A Robin wall in a linear-plus-cubic potential

(a) A particle on x > 0, with ψ′(0) = (1/4)ψ(0), has H = −d²/dx² + V with V = x³/2 − x/2 (ħ²/2m = 1). Enclose its lowest energy E₀.
(b) As in (a), with V = x³ − x/2.
(c) As in (a), with V = 9x³ − x/2.

Bounds are rounded outwards (lower ones down, upper ones up). Gaps and percentages come from the rounded numbers as printed.

(a) The energy is ∫(ψ′² + Vψ²) + (1/4)ψ(0)². Completing the square with any W gives ∫((ψ′ + Wψ)² + Uψ²), with U = V + W′ − W², plus a boundary term. The boundary term is (W(0) + 1/4)ψ(0)², so W(0) = −1/4 gives E₀ ≥ inf U.

With W = ax − 1/4, inf U is largest near a = 0.815. For W = 3x/4 − 1/4, U = x³/2 − x/2 + 3/4 − (9x²/16 − 3x/8 + 1/16), and
  U − 19/40 = x³/2 − 9x²/16 − x/8 + 17/80 = (x − 5/6)²(x/2 + 187/732) + (15/976)(x − 68/45)² ≥ 0
so E₀ ≥ 19/40 = 0.475.

Upper bound. In this form of the energy a trial state needs no condition at 0. Take ψ = (1 + 2x)φ with φ = e^(−3x/2), so that ψ′/φ = 1/2 − 3x. Averaging over the normalized φ², ⟨xⁿ⁺¹⟩/⟨xⁿ⟩ = (n + 1)/3, so ⟨x⟩ = 1/3, ⟨x²⟩ = 2/9, ⟨x³⟩ = 2/9, ⟨x⁴⟩ = 8/27 and ⟨x⁵⟩ = 40/81. Then
  norm = ⟨4x² + 4x + 1⟩ = 8/9 + 4/3 + 1 = 29/9
  kinetic = ⟨9x² − 3x + 1/4⟩ = 2 − 1 + 1/4 = 5/4
  potential = ⟨2x⁵ + 2x⁴ − 3x³/2 − 2x² − x/2⟩ = 80/81 + 16/27 − 1/3 − 4/9 − 1/6 = 103/162
Also ψ(0)²/∫φ² = 3, so E₀ ≤ (5/4 + 103/162 + 3/4)/(29/9) = 427/522 < 0.819.

Take ψ = (1 + 5x/2 + 11x²/2)φ with φ = e^(−5x/2), so that ψ′/φ = 19x/4 − 55x²/4. Averaging over the normalized φ², ⟨xⁿ⁺¹⟩/⟨xⁿ⟩ = (n + 1)/5, so ⟨x⟩ = 1/5, ⟨x²⟩ = 2/25, ⟨x³⟩ = 6/125, ⟨x⁴⟩ = 24/625, ⟨x⁵⟩ = 24/625, ⟨x⁶⟩ = 144/3125 and ⟨x⁷⟩ = 1008/15625. Then
  norm = ⟨121x⁴/4 + 55x³/2 + 69x²/4 + 5x + 1⟩ = 726/625 + 33/25 + 69/50 + 1 + 1 = 7327/1250
  kinetic = ⟨3025x⁴/16 − 1045x³/8 + 361x²/16⟩ = 363/50 − 627/100 + 361/200 = 559/200
  potential = ⟨121x⁷/8 + 55x⁶/4 − 13x⁵/2 − 45x⁴/4 − 65x³/8 − 5x²/2 − x/2⟩ = 15246/15625 + 396/625 − 156/625 − 54/125 − 39/100 − 1/5 − 1/10 = 14859/62500
Also ψ(0)²/∫φ² = 5, so E₀ ≤ (559/200 + 14859/62500 + 5/4)/(7327/1250) < 0.731.

So 0.475 ≤ E₀ ≤ 0.731, a gap of 29% of the zero-point energy (0.871). Numerically (uncertified) E₀ ≈ 0.6788. On the same scale the lower bound misses it by 23%, and the upper bounds 0.819 and 0.731 by 16% and 6.0%.

(b) The boundary term is (W(0) + 1/4)ψ(0)², so W(0) = −1/4 gives E₀ ≥ inf U.

With W = ax − 1/4, inf U is largest near a = 1.11. For W = x − 1/4, U = x³ − x/2 + 1 − (x² − x/2 + 1/16), and
  U − 341/432 = x³ − x² + 4/27 = (x − 2/3)²(x + 1/3) ≥ 0
so E₀ ≥ 341/432 > 0.78.

Upper bound. Take ψ = (1 + 3x)φ with φ = e^(−2x), so that ψ′/φ = 1 − 6x. Averaging over the normalized φ², ⟨xⁿ⁺¹⟩/⟨xⁿ⟩ = (n + 1)/4, so ⟨x⟩ = 1/4, ⟨x²⟩ = 1/8, ⟨x³⟩ = 3/32, ⟨x⁴⟩ = 3/32 and ⟨x⁵⟩ = 15/128. Then
  norm = ⟨9x² + 6x + 1⟩ = 9/8 + 3/2 + 1 = 29/8
  kinetic = ⟨36x² − 12x + 1⟩ = 9/2 − 3 + 1 = 5/2
  potential = ⟨9x⁵ + 6x⁴ − 7x³/2 − 3x² − x/2⟩ = 135/128 + 9/16 − 21/64 − 3/8 − 1/8 = 101/128
Also ψ(0)²/∫φ² = 4, so E₀ ≤ (5/2 + 101/128 + 1)/(29/8) = 549/464 < 1.19.

So 0.78 ≤ E₀ ≤ 1.19, a gap of 36% of the zero-point energy (1.15). Numerically (uncertified) E₀ ≈ 1.015. On the same scale the lower bound misses it by 20%, and the upper by 15%.

(c) The boundary term is (W(0) + 1/4)ψ(0)², so W(0) = −1/4 gives E₀ ≥ inf U.

With W = ax − 1/4, inf U is largest near a = 2.71. For W = 5x/2 − 1/4, U = 9x³ − x/2 + 5/2 − (25x²/4 − 5x/4 + 1/16), and
  U − 23/10 = 9x³ − 25x²/4 + 3x/4 + 11/80 = 9x(x − 2/5)² + (19/20)(x − 69/190)² + 29/2375 ≥ 0
so E₀ ≥ 23/10 = 2.3.

Upper bound. Take ψ = (1 + 4x)φ with φ = e^(−3x), so that ψ′/φ = 1 − 12x. Averaging over the normalized φ², ⟨xⁿ⁺¹⟩/⟨xⁿ⟩ = (n + 1)/6, so ⟨x⟩ = 1/6, ⟨x²⟩ = 1/18, ⟨x³⟩ = 1/36, ⟨x⁴⟩ = 1/54 and ⟨x⁵⟩ = 5/324. Then
  norm = ⟨16x² + 8x + 1⟩ = 8/9 + 4/3 + 1 = 29/9
  kinetic = ⟨144x² − 24x + 1⟩ = 8 − 4 + 1 = 5
  potential = ⟨144x⁵ + 72x⁴ + x³ − 4x² − x/2⟩ = 20/9 + 4/3 + 1/36 − 2/9 − 1/12 = 59/18
Also ψ(0)²/∫φ² = 6, so E₀ ≤ (5 + 59/18 + 3/2)/(29/9) = 88/29 < 3.04.

Take ψ = (1 + 4x + 15x²)φ with φ = e^(−9x/2), so that ψ′/φ = −135x²/2 + 12x − 1/2. Averaging over the normalized φ², ⟨xⁿ⁺¹⟩/⟨xⁿ⟩ = (n + 1)/9, so ⟨x⟩ = 1/9, ⟨x²⟩ = 2/81, ⟨x³⟩ = 2/243, ⟨x⁴⟩ = 8/2187, ⟨x⁵⟩ = 40/19683, ⟨x⁶⟩ = 80/59049 and ⟨x⁷⟩ = 560/531441. Then
  norm = ⟨225x⁴ + 120x³ + 46x² + 8x + 1⟩ = 200/243 + 80/81 + 92/81 + 8/9 + 1 = 1175/243
  kinetic = ⟨18225x⁴/4 − 1620x³ + 423x²/2 − 12x + 1/4⟩ = 50/3 − 40/3 + 47/9 − 4/3 + 1/4 = 269/36
  potential = ⟨2025x⁷ + 1080x⁶ + 603x⁵/2 + 12x⁴ − 14x³ − 4x² − x/2⟩ = 14000/6561 + 3200/2187 + 1340/2187 + 32/729 − 28/243 − 8/81 − 1/18 = 52279/13122
Also ψ(0)²/∫φ² = 9, so E₀ ≤ (269/36 + 52279/13122 + 9/4)/(1175/243) = 89927/31725 < 2.84.

So 2.30 ≤ E₀ ≤ 2.84, a gap of 19% of the zero-point energy (2.78). Numerically (uncertified) E₀ ≈ 2.730. On the same scale the lower bound misses it by 15%, and the upper bounds 3.04 and 2.84 by 11% and 4.0%.